One electron on the bare nuclei of C₆H₆ (SMILES C#C/C=C/C=C)

The 12 nuclei of C₆H₆ are fixed by this idealized Z-matrix, in bohr and degrees:
C1
C2 C1 2.25
C3 C2 2.7 C1 180
C4 C3 2.55 C2 121
C5 C4 2.75 C3 123 C2 180
C6 C5 2.55 C4 123 C3 180
H7 C1 2 C2 180
H8 C3 2.05 C2 117 C4 180
H9 C4 2.05 C3 120 C2 0
H10 C5 2.05 C4 118 C3 0
H11 C6 2.05 C5 122 C4 0
H12 C6 2.05 C5 120 C4 180
One nonrelativistic electron in ℝ³ has H = −½Δ − Σ Zᵢ/rᵢ in atomic units. We enclose the deepest levels of this ion, C₆H₆⁴¹⁺.

Bounds are rounded outwards (lower ones down, upper ones up). Percentages come from the printed numbers.

Near a nucleus Z, the other 11 attract by Φ + U₁ + U₂ + …, where the multipole Uₗ has the angular mean square (Mₗrˡ)²/(2l+1), so M₁ is the field. Its 1s level should be near e = −Z²/2 − Φ. Distances are shown rounded, but all sums use them unrounded.
C1: Φ = 6/2.25 + 6/4.95 + 6/6.63 + 6/9.30 + 6/11.3 + 1/2 + 1/6.16 + 1/6.60 + 1/10.0 + 1/11.3 + 1/13.1 ≈ 7.040, so e ≈ −25.040. The fields, 1.2 from C2, 0.25 from H7, 0.24 from C3, 0.14 from C4 and 7 more, combine to M₁ = 1.49; M₂ = 0.736 and M₃ = 0.185.
C2: Φ = 6/2.25 + 6/2.7 + 6/4.57 + 6/7.14 + 6/9.23 + 1/4.25 + 1/4.06 + 1/4.99 + 1/7.80 + 1/9.52 + 1/11.1 ≈ 8.698, so e ≈ −26.698. The fields, 1.2 from C1, 0.82 from C3, 0.29 from C4, 0.12 from C5 and 7 more, combine to M₁ = 0.255; M₂ = 0.921 and M₃ = 0.117.
C3: Φ = 6/4.95 + 6/2.7 + 6/2.55 + 6/4.66 + 6/6.99 + 1/6.95 + 1/2.05 + 1/3.99 + 1/5.11 + 1/7.71 + 1/8.65 ≈ 9.257, so e ≈ −27.257. The fields, 0.92 from C4, 0.82 from C2, 0.28 from C5, 0.24 from C1 and 7 more, combine to M₁ = 0.886; M₂ = 0.552 and M₃ = 0.260.
C4: Φ = 6/6.63 + 6/4.57 + 6/2.55 + 6/2.75 + 6/4.66 + 1/8.55 + 1/4.03 + 1/2.05 + 1/4.13 + 1/5.17 + 1/6.51 ≈ 9.482, so e ≈ −27.482. The fields, 0.92 from C3, 0.79 from C5, 0.29 from C2, 0.28 from C6 and 7 more, combine to M₁ = 0.668; M₂ = 0.580 and M₃ = 0.242.
C5: Φ = 6/9.30 + 6/7.14 + 6/4.66 + 6/2.75 + 6/2.55 + 1/11.2 + 1/5.17 + 1/4.11 + 1/2.05 + 1/4.03 + 1/3.99 ≈ 8.821, so e ≈ −26.821. The fields, 0.92 from C6, 0.79 from C4, 0.28 from C3, 0.24 from H10 and 7 more, combine to M₁ = 0.789; M₂ = 0.537 and M₃ = 0.246.
C6: Φ = 6/11.3 + 6/9.23 + 6/6.99 + 6/4.66 + 6/2.55 + 1/13.1 + 1/7.71 + 1/5.08 + 1/3.97 + 2×1/2.05 ≈ 7.313, so e ≈ −25.313. The fields, 0.92 from C5, 0.28 from C4, 0.24 from H11, 0.24 from H12 and 7 more, combine to M₁ = 1.26; M₂ = 0.449 and M₃ = 0.212.

Cutting space into disjoint balls and their exterior, with Neumann conditions, lowers every level. For a nucleus alone in a ball of radius d, the slopes of hydrogen's regular s and p solutions at Zd give floors, in units of Z²: C (d = 0.9) has its first two levels above −0.504×36 and −0.183×36; H (d = 0.6) has no level under −2.557. In C4's ball the others attract by at most Σ Z/(distance − 0.9) ≈ 6/5.73 + 6/3.67 + 6/1.65 + 6/1.85 + 6/3.76 + 1/7.65 + 1/3.13 + 1/1.15 + 1/3.23 + 1/4.27 + 1/5.61, which rounds up to 13.2. The exterior's potential is harmonic, so it is lowest on some ball's surface. For each ball, here are that attraction, the floors under its first two levels, and the floor under the potential on its surface.
ball | others | first | second | surface
C1 | 9.9 | −28.1 | −16.5 | −16.6
C2, C5 | 12.4 | −30.6 | −19.0 | −19.1
C3 | 13.0 | −31.2 | −19.6 | −19.7
C4 | 13.2 | −31.4 | −19.8 | −19.9
C6 | 10.1 | −28.3 | −16.7 | −16.8
H9 (the worst H) | 12.3 | −14.9 | – | −14.0
So at most 6 levels lie under ρ = −19.9, set by C4's surface, and the ground energy is at least −31.4, against −882 for the united atom.

With that count, Temple's lower bound lies about σ²/(−19.9 − e) under the energy of a trial function with variance σ². A plain 1s has σ² ≈ M₁²/Z² + 9M₂²/2Z⁴ + 45M₃²/Z⁶. The factor 1 + Σ Uₗ(1/(lZ²) + r/((l+1)Z)), over l ≤ L, cancels those multipoles and gains about 9M₁²/4Z⁴ + 15M₂²/2Z⁶ + 525M₃²/8Z⁸.
C1: σ² ≈ 1.49²/36 + 0.736²/288 + 0.185²/1037 ≈ 0.064, and with every remainder bounded it is at most 0.064, costing 0.064/5.14 = 0.012. Polarizing gains 0.0039 + 8.7×10⁻⁵ + 1.3×10⁻⁶, and leaves σ² ≤ 0.0029, 0.00028, 0.00021 for L = 1, 2, 3.
C2: σ² ≈ 0.255²/36 + 0.921²/288 + 0.117²/1037 ≈ 0.0048, and with every remainder bounded it is at most 0.0049, costing 0.0049/6.80 = 0.00072. Polarizing gains 0.00011 + 0.00014 + 5.3×10⁻⁷, and leaves σ² ≤ 0.0031, 4.3×10⁻⁵, 2.9×10⁻⁵ for L = 1, 2, 3.
C3: σ² ≈ 0.886²/36 + 0.552²/288 + 0.260²/1037 ≈ 0.023, and with every remainder bounded it is at most 0.024, costing 0.024/7.36 = 0.0033. Polarizing gains 0.0014 + 4.9×10⁻⁵ + 2.6×10⁻⁶, and leaves σ² ≤ 0.0013, 0.00012, 2.9×10⁻⁵ for L = 1, 2, 3.
C4: σ² ≈ 0.668²/36 + 0.580²/288 + 0.242²/1037 ≈ 0.014, and with every remainder bounded it is at most 0.014, costing 0.014/7.58 = 0.0018. Polarizing gains 0.00077 + 5.4×10⁻⁵ + 2.3×10⁻⁶, and leaves σ² ≤ 0.0014, 9.2×10⁻⁵, 1.5×10⁻⁵ for L = 1, 2, 3.
C5: σ² ≈ 0.789²/36 + 0.537²/288 + 0.246²/1037 ≈ 0.018, and with every remainder bounded it is at most 0.019, costing 0.019/6.92 = 0.0027. Polarizing gains 0.0011 + 4.6×10⁻⁵ + 2.4×10⁻⁶, and leaves σ² ≤ 0.0012, 9.7×10⁻⁵, 2.1×10⁻⁵ for L = 1, 2, 3.
C6: σ² ≈ 1.26²/36 + 0.449²/288 + 0.212²/1037 ≈ 0.045, and with every remainder bounded it is at most 0.046, costing 0.046/5.41 = 0.0085. Polarizing gains 0.0028 + 3.2×10⁻⁵ + 1.8×10⁻⁶, and leaves σ² ≤ 0.0012, 0.00016, 9.0×10⁻⁵ for L = 1, 2, 3.

Lehmann's method treats the 6 functions together: if (H−λ)(H−ρ) is negative on the span of m of them, m levels lie between λ and ρ. Terms between sites are bounded by Cauchy–Schwarz. This and Ritz's upper bounds take 0.8 s of interval arithmetic. The table has each level's enclosure without polarization, its widths before rounding as L grows, and the best enclosure.
level | near | L=0 | widths at L=1, 2, 3 | best | width/Φ
1 | C4 | [−27.4841, −27.4822] | 0.0002, 2×10⁻⁵, 6×10⁻⁶ | [−27.483096, −27.483089] | 7×10⁻⁵%
2 | C3 | [−27.2601, −27.2569] | 0.0002, 2×10⁻⁵, 9×10⁻⁶ | [−27.258358, −27.258348] | 0.0001%
3 | C5 | [−26.8239, −26.8212] | 0.0002, 1×10⁻⁵, 4×10⁻⁶ | [−26.822341, −26.822336] | 6×10⁻⁵%
4 | C2 | [−26.69869, −26.69795] | 0.0005, 1×10⁻⁵, 8×10⁻⁶ | [−26.698213, −26.698204] | 0.0001%
5 | C6 | [−25.3216, −25.3131] | 0.0002, 3×10⁻⁵, 2×10⁻⁵ | [−25.31597, −25.31595] | 0.0003%
6 | C1 | [−25.053, −25.039] | 0.0006, 6×10⁻⁵, 5×10⁻⁵ | [−25.04390, −25.04385] | 0.0007%

The C levels spread over at least 2.43, from C4 up to C1. To more digits C1's e is in [−25.0398766, −25.0398765], so level 6 lies between 0.00397 and 0.00403 below it. The balls' −31.4 was 14% too low.